Bounds on the lowest ²E′ and ⁴A₂′ levels of three electrons on charges 1/2, 1, 1 and 1 (centred triangle, R = 2 bohr)

Three electrons move in the continuum around fixed point charges: X(2), X(3) and X(4) form an equilateral triangle, at a distance R from X(1) at its centre, where R = 2. In atomic units Ĥ = h₁ + h₂ + h₃ + 1/r₁₂ + 1/r₁₃ + 1/r₂₃, with h = −∇²/2 − (1/2)/r_X(1) − 1/r_X(2) − 1/r_X(3) − 1/r_X(4). Energies omit the Coulomb energy among the centres, 3·(1/2)/2 + 3·1/3.464 ≈ 1.616. The point group is D3h, with X(1) at (0, 0, 0), X(2) at (2.00, 0, 0), X(3) at (−1.00, 1.73, 0) and X(4) at (−1.00, −1.73, 0). In each of the sectors ²E′ (transforming like x) and ⁴A₂′ (transforming like y(3x² − y²)), the levels are E₀ ≤ E₁ ≤ …, with each multiplet counted once. Enclose E₀.

Bounds are rounded outwards (lower ones and ρ down, upper ones up). Percentage gaps come from the printed numbers.

The simplest bound unites the centres. With the hydrogen-like g_A = −∇²/2 − 3.5/r_A, h = (1/7)g_X(1) + (2/7)g_X(2) + (2/7)g_X(3) + (2/7)g_X(4), so dropping the repulsion and filling each g's shells gives at least −13.78125 for doublets (1s² 2s) and −9.1875 for quartets (1s 2s 2p). The states of h below −0.308 are counted by the eigenvalues above 1 of its Birman–Schwinger kernel. Expanding that in 1540 Sturmians, with a bound on the rest, shows that eigenvalue number 29 is at most 0.963, so there are only 28: 6×a₁′ + 6×e′ + 3×a₂″ + 3×e″ + a₂′. Gaussian orbitals |i⟩ approximate those, and 2×a₁′ + e′ + e″ more allow for correlation. Bounds on their residuals prove h ≥ Σ eᵢ|i⟩⟨i| − 0.308(1 − P), where P projects on all 34. These are the main ones used below, with their radius about the centre of charge, their mean inverse distance from each kind of centre (which shows where they sit) and their e:

orbital | √⟨r²⟩ | ⟨1/r_X(1)⟩ | ⟨1/r_X(2)⟩ | e
1a₁′ | 1.85 | 0.77 | 0.54 | −1.5477
1e′ | 2.39 | 0.49 | 0.58 | −1.2268
1a₂″ | 2.80 | 0.45 | 0.35 | −0.8586
2a₁′ | 3.15 | 0.61 | 0.41 | −0.7880
2e′ | 3.4 | 0.36 | 0.36 | −0.6966
1e″ | 3.9 | 0.31 | 0.29 | −0.5882
3e′ | 5.0 | 0.27 | 0.26 | −0.5428

Without repulsion a configuration has its bare energy, the sum of its e. Bazley's projection restores part of the repulsion: by Cauchy–Schwarz, 1/r₁₂ is at least the operator that is (Q r₁₂ Q)⁻¹ on a set Q of orbital pairs and 0 elsewhere. One use of it is to split Ĥ into pairs, as half the sum of hᵢ + hⱼ + 2/rᵢⱼ. Each term is then above −2.149 (³E′) as a triplet and −2.277 (¹A₁′) as a singlet. That gives (3/4)(−2.149 − 2.277) ≥ −3.320 for doublets, which have on average 3/2 pairs of each kind, and (3/2)(−2.149) ≥ −3.224 for quartets, whose three pairs are all triplets. With the three projected repulsions kept together, a state with an electron outside P is only known to lie above the other two electrons' bound plus that electron's −0.308. That is a ceiling on the bounds, at −2.645 − 0.308 = −2.953 for doublets and −2.451 − 0.308 = −2.759 for quartets. With all pairs in Q, the sectors with the lowest bounds are:

sector | lowest configuration | bare | configurations | E₀ ≥
²E′ | (1a₁′)² 1e′ | −1.5477 − 1.5477 − 1.2268 = −4.3222 | 2278 | −3.190
²A₁′ | 1a₁′ (1e′)² | −1.5477 − 1.2268 − 1.2268 = −4.0013 | 1225 | ceiling
²A₂′ | 1a₁′ (1e′)² | −1.5477 − 1.2268 − 1.2268 = −4.0013 | 1050 | ceiling
²A₂″ | (1a₁′)² 1a₂″ | −1.5477 − 1.5477 − 0.8586 = −3.9540 | 1118 | ceiling
²E″ | (1a₁′)² 1e″ | −1.5477 − 1.5477 − 0.5882 = −3.6836 | 2089 | ceiling
⁴A₂′ | 1a₁′ (1e′)² | −1.5477 − 1.2268 − 1.2268 = −4.0013 | 523 | −3.075
⁴E″ | 1a₁′ 1e′ 1a₂″ | −1.5477 − 1.2268 − 0.8586 = −3.6331 | 982 | ceiling
⁴E′ | 1a₁′ 1e′ 2a₁′ | −1.5477 − 1.2268 − 0.7880 = −3.5625 | 1009 | ceiling
⁴A₁′ | 1a₁′ 1e′ 2e′ | −1.5477 − 1.2268 − 0.6966 = −3.4711 | 495 | ceiling
⁴A₂″ | 1a₁′ 1e′ 1e″ | −1.5477 − 1.2268 − 0.5882 = −3.3627 | 506 | ceiling

The next bare energies in ²E′ are 1a₁′ (1e′)² at −4.0013, (1a₁′)² 2e′ at −3.7920 and (1e′)³ at −3.6804. The next bare energies in ⁴A₂′ are 1a₁′ 1e′ 2e′ at −3.4711, 1a₁′ 1e′ 3e′ at −3.3173 and (1e′)² 2a₁′ at −3.2416. With Q limited to pairs of the lowest orbitals (19 s in all), the ceiling and the first two levels' bounds are:

orbitals | ²E′ ceiling | E₀ ≥ | E₁ ≥ | ⁴A₂′ ceiling | E₀ ≥ | E₁ ≥
3 | −2.976 | −3.365 | −3.257 | −2.777 | −3.165 | −3.108
4 | −2.974 | −3.363 | −3.257 | −2.777 | −3.165 | −3.108
5 | −2.963 | −3.352 | −3.218 | −2.769 | −3.157 | −3.102
8 | −2.962 | −3.208 | −3.197 | −2.766 | −3.091 | −3.001
13 | −2.960 | −3.203 | −3.038 | −2.763 | −3.086 | −2.841
18 | −2.958 | −3.200 | −3.016 | −2.762 | −3.083 | −2.819
28 | −2.958 | −3.198 | ceiling | −2.761 | −3.081 | ceiling
31 | −2.955 | −3.193 | ceiling | −2.759 | −3.076 | ceiling
34 | −2.953 | −3.190 | ceiling | −2.759 | −3.075 | ceiling

For a normalized ψ of K symmetrized correlated Gaussians, λ = ⟨Ĥ⟩ is an upper bound and r = (Ĥ − λ)ψ is the residual. If λ < ρ ≤ E₁, then (Ĥ − E₀)(Ĥ − ρ) ≥ 0, which gives Temple's E₀ ≥ λ − ‖r‖²/(ρ − λ). Even with half its kinetic energy, h is certified to stay above −2.1. So with T the electrons' kinetic energy and any s > 0, Ĥ + c ≥ (T + s)/2 for c = 6.3 + s/2. Dividing the product by Ĥ + c discounts the residual's short wavelengths, and gives the weighted bound E₀ ≥ λ − μ(ρ + c)/(ρ − λ) for a certified μ ≥ 2⟨r|(T + s)⁻¹|r⟩. Both norms are rounded up far enough to cover the rounding of λ.

²E′ has ρ = −2.953, s = 1 and c = 6.8:

K | λ | ‖r‖² | μ | Temple's bound | weighted bound | seconds
2 | −3.073 | 0.844 | 0.130 | −10.11 | −7.241 | 0.2
4 | −3.120 | 0.792 | 0.0808 | −7.87 | −4.982 | 0.5
8 | −3.145 | 0.605 | 0.0382 | −6.30 | −3.911 | 1.1
16 | −3.159 | 0.321 | 0.0151 | −4.72 | −3.441 | 3.2
32 | −3.1652 | 0.234 | 0.00541 | −4.27 | −3.2633 | 11
64 | −3.1671 | 0.132 | 0.00182 | −3.784 | −3.1999 | 41
128 | −3.16773 | 0.0782 | 0.000448 | −3.532 | −3.17576 | 170

In the last row ρ − λ = 0.21473, so the weighted bound subtracts 0.000448·3.847/0.21473 ≤ 0.00803.

⁴A₂′ has ρ = −2.759, s = 2 and c = 7.3:

K | λ | ‖r‖² | μ | Temple's bound | weighted bound | seconds
2 | −3.027 | 0.881 | 0.0562 | −6.32 | −3.980 | 0.2
4 | −3.047 | 0.573 | 0.0230 | −5.04 | −3.410 | 0.5
8 | −3.057 | 0.387 | 0.00860 | −4.36 | −3.189 | 1.2
16 | −3.0608 | 0.204 | 0.00235 | −3.737 | −3.0962 | 3.5
32 | −3.06179 | 0.115 | 0.000634 | −3.442 | −3.07130 | 12
64 | −3.06203 | 0.0504 | 0.000129 | −3.229 | −3.06397 | 49
128 | −3.062085 | 0.0303 | 3.02×10⁻⁵ | −3.1621 | −3.062538 | 190

In the last row ρ − λ = 0.303085, so the weighted bound subtracts 3.02×10⁻⁵·4.541/0.303085 ≤ 0.000453.

Here are the lower bounds together. In brackets is each one's gap to the best upper bound, relative to the ionization energy (the ion's ground energy, from a separate trial function, less this level's upper bound: −2.633 + 3.167 = 0.534 for ²E′) and the mean electron repulsion (0.878 for ⁴A₂′).

method | ²E′ | ⁴A₂′
united centres | −13.782 (1988%) | −9.188 (698%)
bare | −4.3222 (216%) | −4.0013 (107%)
pairs | −3.320 (29%) | −3.224 (18%)
Bazley, 34 orbitals | −3.190 (4.2%) | −3.075 (1.5%)
Temple | −3.532 (68%) | −3.1621 (11%)
weighted | −3.17576 (1.5%) | −3.062538 (0.052%)
E₀ ∈ | [−3.17576, −3.16773] | [−3.062538, −3.062085]

⁴A₂′ − ²E′ is in [0.105192, 0.113675], and the first row whose bound on ⁴A₂′ proves that order is "Bazley, 34 orbitals". Adding at most 1.617 for the centres puts ²E′ below −1.550, at least 0.050 below separated centres with one 1s electron on a charge 1, one 1s electron on another charge 1 and one 1s electron on another charge 1 (−1/2 − 1/2 − 1/2 = −1.5), which is not the only way to break up. Adding at least 1.616 for the centres puts ⁴A₂′ above −1.447, at least 0.053 above separated centres with one 1s electron on a charge 1, one 1s electron on another charge 1 and one 1s electron on another charge 1. The lowest doublet is ²E′, as the same methods give at least −2.953 in every other sector. The lowest quartet is ⁴A₂′, as the same methods give at least −2.759 in every other sector. The last trial functions have these means, which are not bounds (Σ runs over the electrons or their pairs, and equivalent centres are averaged):

state | kinetic energy | r₁₂ | Σ1/rᵢⱼ | Σ1/r_X(1) | Σ1/r_X(2)
²E′ | 1.519 | 3.54 | 0.991 | 1.688 | 1.611
⁴A₂′ | 1.799 | 3.79 | 0.878 | 1.552 | 1.654